Ising model on the maple-leaf lattice, with J₁, J₁′, J₁″ and Y

The infinite maple-leaf lattice consists of the integer points (x, y) with x + 3y not divisible by 7, with metric R² = x² + xy + y². Each site has a spin σ = ±1, and H = Σ J σᵢσⱼ + Σ Y σᵢσⱼσₖσₗ, counting each pair once, with couplings labelled by symmetry class. Y acts on every image of the rhombus (1,0), (0,1), (1,1), (0,2) (1/2 per site).

class | R² | example | pairs per site
1 | 1 | (1,0) to (2,0) | 1
1′ | 1 | (1,0) to (0,1) | 1
1″ | 1 | (0,1) to (1,1) | 1/2

Bound the ground-state energy per site, E₀, for (J₁, J₁′, J₁″, Y) = (3, 1, 1, 1), (3, −1, −2, 1), (3, 1, 3, 1) and (3, 2, 1, −1).

With spatial averages C = ⟨σᵢσⱼ⟩ and U = ⟨σᵢσⱼσₖσₗ⟩, the energy per site is E = J₁C₁ + J₁′C₁′ + (1/2)J₁″C₁″ + (1/2)YU. An inequality that holds in every state of a small cluster can be averaged over all the cluster's symmetry images. That makes it a linear constraint on these moments in any configuration, periodic or not. Below, a, b, c, … are the values on a cluster's sites, in order, and brackets give the classes of their pairs. Each step adds a constraint that the last optimum violates, and minimizes E again. The steps were picked from a wider search, with the final certificate known.

For (3, 1, 1, 1), E = 3C₁ + C₁′ + (1/2)C₁″ + (1/2)U. Term by term, E ≥ −5 at the moments (C₁, C₁′, C₁″, U) = (−1, −1, −1, −1).
On the equilateral triangle a (1,0), b (2,0), c (1,1) [all pairs in class 1], ⟨(a+b+c)²⟩ = 3 + 6C₁ ≥ 1, as the sum is odd, so L₁ = 1 + 3C₁ ≥ 0. It was −2 at the last optimum; now linear programming gives E ≥ −3 at (−1/3, −1, −1, −1).
On the equilateral triangle a (1,0), b (0,1), c (1,1) [ac in class 1; ab in 1′; bc in 1″], (a+b+c)² ≥ 1 gives L₂ = 1 + C₁ + C₁′ + C₁″ ≥ 0. It was −4/3; now E ≥ −7/3 at (−1/3, −1, 1/3, −1).
On the rhombus a (1,0), b (0,1), c (1,1), d (0,2), add these lines, whose means follow the arrows:
  ab + cd → 2C₁′
  abcd → U
Over 2⁴ states the least sum is −1, so L₃ = 1 + 2C₁′ + U ≥ 0. It was −2; now E ≥ −11/6 at (−1/3, 0, −2/3, −1).
On the sites of L₃, add:
  ac + bd → 2C₁
  abcd → U
Over 2⁴ states the least sum is −1, so L₄ = 1 + 2C₁ + U ≥ 0. It was −2/3; now E ≥ −5/3 at (−1/3, −1/3, −1/3, −1/3).
The certificate is E + 5/3 = (2/3)L₁ + (1/2)L₂ + (1/4)L₃ + (1/4)L₄, in which no term is negative. From above, a search of periodic cells suggests σ = −1 only where 2x − y ≡ 1, 2, 6, 10, 11, 12 mod 14 (12-site cell). Per cell 8 of 12, 8 of 12 and 4 of 6 pairs are antiparallel, which matches the optimum, so E₀ = −5/3.
Relative to the ordering energy (a uniformly random configuration’s energy minus this one’s), 5/3, the gap went 200%, 80%, 40%, 10%, 0, and dropping one constraint reopens it to 80% (L₁), 20% (L₂), 20% (L₃) or 10% (L₄). For general couplings the multipliers are (J₁ + J₁′ − J₁″ − Y)/3 on L₁, J₁″/2 on L₂, (2J₁′ − J₁″)/4 on L₃ and (J₁″ + 2Y − 2J₁′)/4 on L₄. Varying J₁″ alone, the proof holds for 0 ≤ J₁″ ≤ 2. Below 0 the structure is beaten by σ = −1 only where 2x − y ≡ 1, 3, 4, 9, 12, 13 mod 14 (12-site cell), with moments (−1/3, −1/3, 1, −1/3). Above 2 it is beaten by σ = −1 only where 2x − y ≡ 1, 2, 3, 6, 11, 12 mod 14 (12-site cell), with moments (−1/3, 1/3, −1, −1/3).

For (3, −1, −2, 1), E = 3C₁ − C₁′ − C₁″ + (1/2)U. With L₁ to L₄, E ≥ −19/6 at (−1/3, 1, 1, −1/3).
On the sites of L₂, (a−b+c)² ≥ 1 gives L₅ = 1 + C₁ − C₁′ − C₁″ ≥ 0. It was −4/3; now E ≥ −11/6 at (−1/3, 1, −1/3, −1/3).
The certificate is E + 11/6 = (1/3)L₁ + (1/2)L₄ + L₅. Take σ = −1 only where 2x − y ≡ 1, 3, 4, 9, 12, 13 mod 14 (12-site cell). Per cell 8 of 12, 8 of 12 and 0 of 6 pairs are antiparallel, and the moments are (−1/3, −1/3, 1, −1/3), so E₀ = −11/6.
Relative to the ordering energy, 11/6, the gap went 73%, 0, and dropping one constraint reopens it to 36% (L₁), 18% (L₄) or 73% (L₅). In this structure (0,3) and (0,10) and their periodic copies can each change at no cost, and no two share a term, so the residual entropy is at least (1/6) ln 2 per site.

For (3, 1, 3, 1), E = 3C₁ + C₁′ + (3/2)C₁″ + (1/2)U. With L₁ to L₅, E ≥ −7/3 at (−1/3, 1/3, −1, −1/3).
The certificate is E + 7/3 = (1/3)L₁ + L₂ + (1/2)L₄ + (1/2)(1 + C₁″). Take σ = −1 only where 2x − y ≡ 1, 2, 3, 6, 11, 12 mod 14 (12-site cell). Per cell 8 of 12, 4 of 12 and 6 of 6 pairs are antiparallel, which matches the optimum, so E₀ = −7/3.
Relative to the ordering energy, 7/3, dropping one constraint reopens the gap to 29% (L₁), 29% (L₂) or 14% (L₄). As U = −1/3 − (2/3)L₁ + L₄, any configuration within ε of E₀ has −1/3 − 2ε ≤ U ≤ −1/3 + 2ε.

For (3, 2, 1, −1), E = 3C₁ + 2C₁′ + (1/2)C₁″ − (1/2)U. With L₁ to L₅, E ≥ −10/3 at (−1/3, −1, 1/3, 1).
The certificate is E + 10/3 = (5/6)L₁ + (1/2)L₂ + (3/2)(1 + C₁′) + (1/2)(1 − U). Take σ = −1 only where 2x − y ≡ 1, 2, 5, 6, 10, 11 mod 14 (12-site cell). Per cell 8 of 12, 12 of 12 and 2 of 6 pairs are antiparallel, which matches the optimum, so E₀ = −10/3.
Relative to the ordering energy, 10/3, dropping one constraint reopens the gap to 50% (L₁) or 20% (L₂). The simpler choice of σ = +1 only where 2x − y ≡ 2, 5 mod 7 (6-site cell) has moments (−1/3, −1/3, 1, 1), so the certificate's nonzero terms are L₂ = 4/3 and 1 + C₁′ = 2/3, and it lies (1/2)·(4/3) + (3/2)·(2/3) = 5/3 above the lower bound.

The searches whose results were kept took 0.4 s.